Ground state of 9 particles with the Riesz repulsion 1/r² on a prolate spheroid

9 identical classical particles lie on the spheroid ρ² + (z/3)² = 1 (ρ is the distance from the z axis). Each of the 36 pairs adds v = 1/r², with r the straight-line distance. Enclose the lowest energy E₀ over all configurations.

Bounds are rounded outwards (lower ones down, upper ones up) after allowing for numerical error, which can move even a round value. Gaps come from the printed bounds, and shares of the gap are rounded so that they add up.

The tangent in r² at r = 4.5 gives v ≥ 0.098765 − 0.0024387r² (rounded outwards). All points lie in a ball of squared radius 9, so Σ_pairs r² ≤ 729, and E₀ ≥ 1.77. A regular 9-gon at ρ = 1 has the distances 0.684, 1.286, 1.732, 1.97. Unrounded, they give v = 2.14, 0.605, 0.333, 0.258, so E₀ ≤ 30.1.

The best of 600 numerical descents (point group C2), with its particles grouped by place on the meridian, and with distances and energies from the unrounded positions:
particles | ρ | z | azimuths φ (°) | nearest r | Σv within
1 | 0.073 | 2.992 | 201 | 1.474 | 0
2 | 0.8 to 0.87 | 1.48 to 1.8 | 0 149 | 1.47 to 1.64 | 0.3714
1 | 0.979 | 0.617 | 268 | 1.749 | 0
1 | 1 | 0 | 43 | 1.928 | 0
1 | 0.979 | −0.617 | 179 | 1.749 | 0
2 | 0.8 to 0.87 | −1.8 to −1.48 | 86 298 | 1.47 to 1.64 | 0.3714
1 | 0.073 | −2.992 | 245 | 1.474 | 0
Pairs between rows add 6.5185. The total, verified and rounded up, gives E₀ ≤ 7.262.

Let K(x, x′) = Σ_m K_m(s, s′) cos m(φ − φ′), s being the place on the meridian. If each K_m is a positive semidefinite form in a few functions of s, then Σ_ij K, with i = j included, is a sum of squares. Subtracting it and sharing the one-body terms among the pairs gives E₀ ≥ 36 min [v − 2K(x, x′) + W(x) + W(x′)] with W = −K(x, x)/8. With functions adapted to the trial configuration above, a semidefinite program picks K at sampled positions, and the minimum is then bounded rigorously on small cells that cover all positions. Its dual, the relaxed optimum, is a pair distribution that no configuration need have. The table gives its (uncertified) particle count and mean z in zones cut midway between the rows above, omitting zones with under 0.01 and merging neighbours whose means nearly coincide. Gaps are relative to 9a|v′(a)| = 6.69, with a = 1.64 the median nearest distance.
functions for m = 0, 1, … | relaxed optimum | lower bound | gap | seconds
4 1 | 2.39 at 2.99, 0.47 at 1.34, 1.65 at 0.79, 0.01 at 0.02, 1.64 at −0.76, 0.46 at −1.32, 2.38 at −2.99 | 4.90 | 35% | 4.1
6 3 | 1.55 at 2.96, 0.78 at 1.57, 2.18 at 0.77, 2.18 at −0.77, 0.77 at −1.58, 1.54 at −2.96 | 6.739 | 7.8% | 5.8
8 5 3 1 | 1.14 at 2.99, 2.09 at 1.51, 0.48 at 0.65, 1.61 at −0.01, 0.42 at −0.63, 2.12 at −1.51, 1.14 at −2.99 | 7.173 | 1.3% | 7.2
11 8 6 4 1 | 1 at 3, 2.23 at 1.6, 0.14 at 0.67, 2.25 at ≈0, 0.15 at −0.65, 2.23 at −1.6, 1 at −3 | 7.227 | 0.52% | 9.1
13 12 10 8 6 4 1 | 1 at 3, 2.24 at 1.6, 0.12 at 0.54, 2.27 at ≈0, 0.13 at −0.56, 2.24 at −1.6, 1 at −3 | 7.236 | 0.39% | 13

Of the best kernel's gap of 0.026 (with shares from unrounded values), 50% is the trial's Σ_ij K, led by m = 1 (17%), m = 5 (17%), m = 4 (7%) and m = 3 (5%). Passing from sampled positions to whole cells loses 12%, and the rest is pairs above the minimum.

The number n of particles with |z| < 3 cos(15π/32) ≈ 0.294 is 1 in the trial and 2.27 in the best kernel's relaxed optimum. Once n is fixed, pairs with two, one or no particles there can have separate minima. For n = 1 a new kernel gives 8 × 0.200719 + 28 × 0.201137 ≥ 7.237. One more kernel is made for n = 0 and one for n = 2 to 9 together (61 s in all), and each n takes the best bound from any kernel, the earlier ones included:
n | E, at least
0 | 7.240
1 | 7.237
2 to 4 | 7.236
5 to 7 | 7.237
8 to 9 | 7.238
No value of n is ruled out. In all, 7.236 ≤ E₀ ≤ 7.262, a gap of 0.39% against the tangent's 82%.